A lower bound worked in full for FAlP with F–Al–P at 120°, (3e, 3o)

The model geometry is linear, with these bond lengths in Å: Al–F 1.65; Al–P 2.15. From there the angle F–Al–P is set to 120°. H is the Coulomb Hamiltonian of 3 electrons in the 3 natural orbitals of a ²A″ CASSCF/cc-pVDZ solution, with 17 inner orbitals (15 a′, 2 a″) kept full.

Orbitals (Cs labels; outer means beyond the valence shells):
1 (a″): F 2pπ
2 (a″): P 3pπ
3 (a″): outer F p

With E_pq = Σ_σ a†_pσ a_qσ, and leaving out the constant energy of the nuclei and inner orbitals, H = Σ h_pq E_pq + ½ Σ (pq|rs)(E_pq E_rs − δ_qr E_ps). The integrals below, rounded to whole millihartrees (mEh), define this finite model, whose lower bounds say nothing about the continuum. Those not related to them by permutation symmetry are zero.
h₁₁ = −1621, h₂₂ = −697, h₃₃ = −293, h₁₂ = 30, h₁₃ = 245, h₂₃ = −48
(11|11) = 824, (22|22) = 385, (33|33) = 606, (11|22) = 169, (11|33) = 683, (22|33) = 176
(12|12) = 2, (13|13) = 182, (23|23) = 5
(11|12) = −34, (11|13) = −243, (11|23) = 32, (12|13) = 16, (12|22) = 5, (12|23) = −1, (12|33) = −24, (13|22) = 2, (13|23) = −12, (13|33) = −185, (22|23) = −18, (23|33) = 28

Enclose its lowest doublet energy E by a trial state and a certificate short enough to check.

Energy bounds are rounded outwards (lower ones down, upper ones up), and floors on eigenvalues and the certificate's constant are rounded down. Gaps come from the printed energies.

The determinant Φ with occupations |210⟩ has E₀ = 2h₁₁ + h₂₂ + (11|11) + 2(11|22) − (12|12) = −2779. These orthogonal functions have its spin:
E₃₁²Φ/2, with coupling to Φ (13|13) = 182, lies −2h₁₁ + 2h₃₃ − (11|11) + (33|33) − 2(11|22) + 2(22|33) + (12|12) − (23|23) = 2449 above it
On Φ and these, H − E₀ has the lower triangle [0; 182, 2449]. The coefficients 1, −0.07 give E ≤ −2779 − 13.4799/1.0049 ≤ −2792.41. Full CI, which is numerically exact, gives E ≤ −2792.710, so the correlation energy E₀ − E is 13.710 mEh.

On 3 electrons, H is a sum over pairs of K = (h + h′)/2 + v, where h and h′ act on the pair's two electrons and v is their repulsion. A doublet has on average 1.5 singlet and 1.5 triplet pairs. Each costs at least K's lowest eigenvalue for its spin (the D condition). The normalized pair 11 has 2×(−1621)/2 + 824 = −797.0, and 12 has (−1621 − 697)/2 + 169 ± 2. Here are K's blocks, as rounded lower triangles, each with a floor on its eigenvalues that was proved by exact elimination.
Singlet 11, 12, 13, 22, 23, 33: [−797.0; −26.9, −988.0; −170.4, 24.0, −92.0; 2.0, 28.3, −1.4, −312.0; 22.6, 123.5, −21.0, −59.4, −314.0; 182.0, −17.0, −88.4, 5.0, 5.7, 313.0] ≥ −1016.4
Triplet 12, 13, 23: [−992.0; −8.0, −456.0; −125.5, 3.0, −324.0] ≥ −1014.9
So E ≥ −1.5×1016.4 − 1.5×1014.9 ≥ −3047.0, a gap of 1855% of the correlation energy.

Holes give the Q condition. The full shell has the Fock elements F₁₁ = −1621 + 824 + 2×169 − 2 + 2×683 − 182 = 723, F₂₂ = −697 + 385 + 2×169 − 2 + 2×176 − 5 = 371, F₃₃ = −293 + 606 + 2×683 − 182 + 2×176 − 5 = 1844, F₁₂ = −35, F₁₃ = −178 and F₂₃ = 10, and the energy tr(h + F) = 327. Its 3 holes have −F for h and the same repulsion, and form 1.5 singlet and 1.5 triplet pairs.
Singlet 11, 12, 13, 22, 23, 33: [101.0; −23.3, −376.0; −217.8, 43.0, −418.5; 2.0, 31.8, −1.4, 14.0; 22.6, 90.0, −18.5, −32.5, −926.5; 182.0, −17.0, −135.8, 5.0, 32.5, −1238.0] ≥ −1278.5
Triplet 12, 13, 23: [−380.0; 11.0, −782.5; −92.0, 5.5, −936.5] ≥ −951.7
So E ≥ 327 − 1.5×1278.5 − 1.5×951.7 = −3018.3, a gap of 1645%.

Subtracting squares first does better. Let γ_pq = ⟨E_pq⟩ and Γ_pq,rs = Σ_στ ⟨a†_pσ a†_qτ a_sτ a_rσ⟩ = Γ_qp,sr = Γ_rs,pq in a real state, so that ⟨H⟩ = Σ h_pq γ_pq + ½ Σ (pr|qs) Γ_pq,rs. ‖B‖² is ⟨B†B⟩ summed over any spin components, P†_pq = a†_p↑a†_q↓ + a†_q↑a†_p↓ (one term if p = q), and σ_pq = a†_p σ a_q with Pauli's matrices.
s₁ = ‖P†₁₁ − 0.1P†₁₂ + 0.07P†₃₃ + 0.01P†₂₃‖² = 1.0251 − 1.01γ₁₁ − 0.0101γ₂₂ − 0.005γ₃₃ + 0.2γ₁₂ + 0.002γ₁₃ − 0.0014γ₂₃ + 0.5Γ₁₁,₁₁ + 0.01Γ₁₂,₁₂ + 0.01Γ₁₂,₂₁ + 0.0001Γ₂₃,₂₃ + 0.0001Γ₂₃,₃₂ + 0.00245Γ₃₃,₃₃ − 0.2Γ₁₁,₁₂ + 0.02Γ₁₁,₂₃ + 0.07Γ₁₁,₃₃ − 0.002Γ₁₂,₂₃ − 0.002Γ₁₂,₃₂ − 0.014Γ₁₂,₃₃ + 0.0014Γ₂₃,₃₃
s₂ = ‖P†₁₁ − 0.81P†₁₃ + 0.07P†₃₃ + 0.01P†₂₃‖² = 2.3173 − 1.6561γ₁₁ − 0.0001γ₂₂ − 0.6611γ₃₃ + 0.0162γ₁₂ + 1.7334γ₁₃ − 0.0014γ₂₃ + 0.5Γ₁₁,₁₁ + 0.6561Γ₁₃,₁₃ + 0.6561Γ₁₃,₃₁ + 0.0001Γ₂₃,₂₃ + 0.0001Γ₂₃,₃₂ + 0.00245Γ₃₃,₃₃ − 1.62Γ₁₁,₁₃ + 0.02Γ₁₁,₂₃ + 0.07Γ₁₁,₃₃ − 0.0162Γ₁₃,₂₃ − 0.0162Γ₁₃,₃₂ − 0.1134Γ₁₃,₃₃ + 0.0014Γ₂₃,₃₃
s₃ = ‖P†₁₃ + 0.14P†₁₂‖² = 2.0392 − 1.0196γ₁₁ − 0.0196γ₂₂ − γ₃₃ − 0.28γ₂₃ + 0.0196Γ₁₂,₁₂ + 0.0196Γ₁₂,₂₁ + Γ₁₃,₁₃ + Γ₁₃,₃₁ + 0.28Γ₁₂,₁₃ + 0.28Γ₁₂,₃₁
s₄ = ‖σ₃₃ + 0.14σ₂₃‖² = 3.0588γ₃₃ − 0.0392Γ₂₃,₂₃ − 0.0196Γ₂₃,₃₂ − 3Γ₃₃,₃₃ − 0.84Γ₂₃,₃₃

In ⟨H⟩ − 389.2s₁ − 287.8s₂ − 104.3s₃ − 202.3s₄, these coefficients change:
constant: −1.0251×389.2 − 2.3173×287.8 − 2.0392×104.3 ≥ −1278.58
γ₁₁: −1621 + 1.01×389.2 + 1.6561×287.8 + 1.0196×104.3 ≈ −644.94
γ₂₂: −697 + 0.0101×389.2 + 0.0001×287.8 + 0.0196×104.3 ≈ −691
γ₃₃: −293 + 0.005×389.2 + 0.6611×287.8 + 104.3 − 3.0588×202.3 ≈ −615.28
γ₁₂: 60 − 0.2×389.2 − 0.0162×287.8 ≈ −22.5
γ₁₃: 490 − 0.002×389.2 − 1.7334×287.8 ≈ −9.65
γ₂₃: −96 + 0.0014×389.2 + 0.0014×287.8 + 0.28×104.3 ≈ −65.85
Γ₁₁,₁₁: 412 − 0.5×389.2 − 0.5×287.8 = 73.5
Γ₁₂,₁₂: 169 − 0.01×389.2 − 0.0196×104.3 ≈ 163.06
Γ₁₂,₂₁: 2 − 0.01×389.2 − 0.0196×104.3 ≈ −3.94
Γ₁₃,₁₃: 683 − 0.6561×287.8 − 104.3 ≈ 389.87
Γ₁₃,₃₁: 182 − 0.6561×287.8 − 104.3 ≈ −111.13
Γ₂₃,₂₃: 176 − 0.0001×389.2 − 0.0001×287.8 + 0.0392×202.3 ≈ 183.86
Γ₂₃,₃₂: 5 − 0.0001×389.2 − 0.0001×287.8 + 0.0196×202.3 ≈ 8.9
Γ₃₃,₃₃: 303 − 0.00245×389.2 − 0.00245×287.8 + 3×202.3 ≈ 908.24
Γ₁₁,₁₂: −68 + 0.2×389.2 = 9.84
Γ₁₁,₁₃: −486 + 1.62×287.8 ≈ −19.76
Γ₁₁,₂₃: 32 − 0.02×389.2 − 0.02×287.8 = 18.46
Γ₁₁,₃₃: 182 − 0.07×389.2 − 0.07×287.8 = 134.61
Γ₁₂,₁₃: 64 − 0.28×104.3 ≈ 34.8
Γ₁₂,₂₃: −2 + 0.002×389.2 ≈ −1.22
Γ₁₂,₃₁: 32 − 0.28×104.3 ≈ 2.8
Γ₁₂,₃₂: 4 + 0.002×389.2 ≈ 4.78
Γ₁₂,₃₃: −24 + 0.014×389.2 ≈ −18.55
Γ₁₃,₂₃: −48 + 0.0162×287.8 ≈ −43.34
Γ₁₃,₃₂: −24 + 0.0162×287.8 ≈ −19.34
Γ₁₃,₃₃: −370 + 0.1134×287.8 ≈ −337.36
Γ₂₃,₃₃: 56 − 0.0014×389.2 − 0.0014×287.8 + 0.84×202.3 ≈ 224.98
Sharing each, unrounded, among its equal moments gives new integrals, and a new K.
Singlet 11, 12, 13, 22, 23, 33: [−497.94; −1.00, −508.84; −17.39, 2.33, −351.36; 2.00, −0.88, −1.41, −306.00; 13.05, −0.63, −36.96, −48.74, −460.38; 134.61, −13.12, −241.96, 5.00, 135.81, 1201.20] ≥ −508.96
Triplet 12, 13, 23: [−500.97; −0.46, −129.11; −0.59, −17.63, −478.18] ≥ −500.99
So E ≥ −1278.58 − 1.5×508.96 − 1.5×500.99 ≥ −2793.51, a gap of 5.8%, and with the short trial state −2793.51 ≤ E ≤ −2792.41.

What each square buys, with the weights optimized afresh each time:
square | E ≥ with those up to it | E ≥ with all but it
s₁ | −2893.6 | −2929.8
s₂ | −2811.8 | −2893.6
s₃ | −2799.5 | −2805.1
s₄ | −2793.5 | −2799.5

A semidefinite program over all squares of aa, a†a† and a†a (DQG) certifies −2792.711 (exact but for rounding).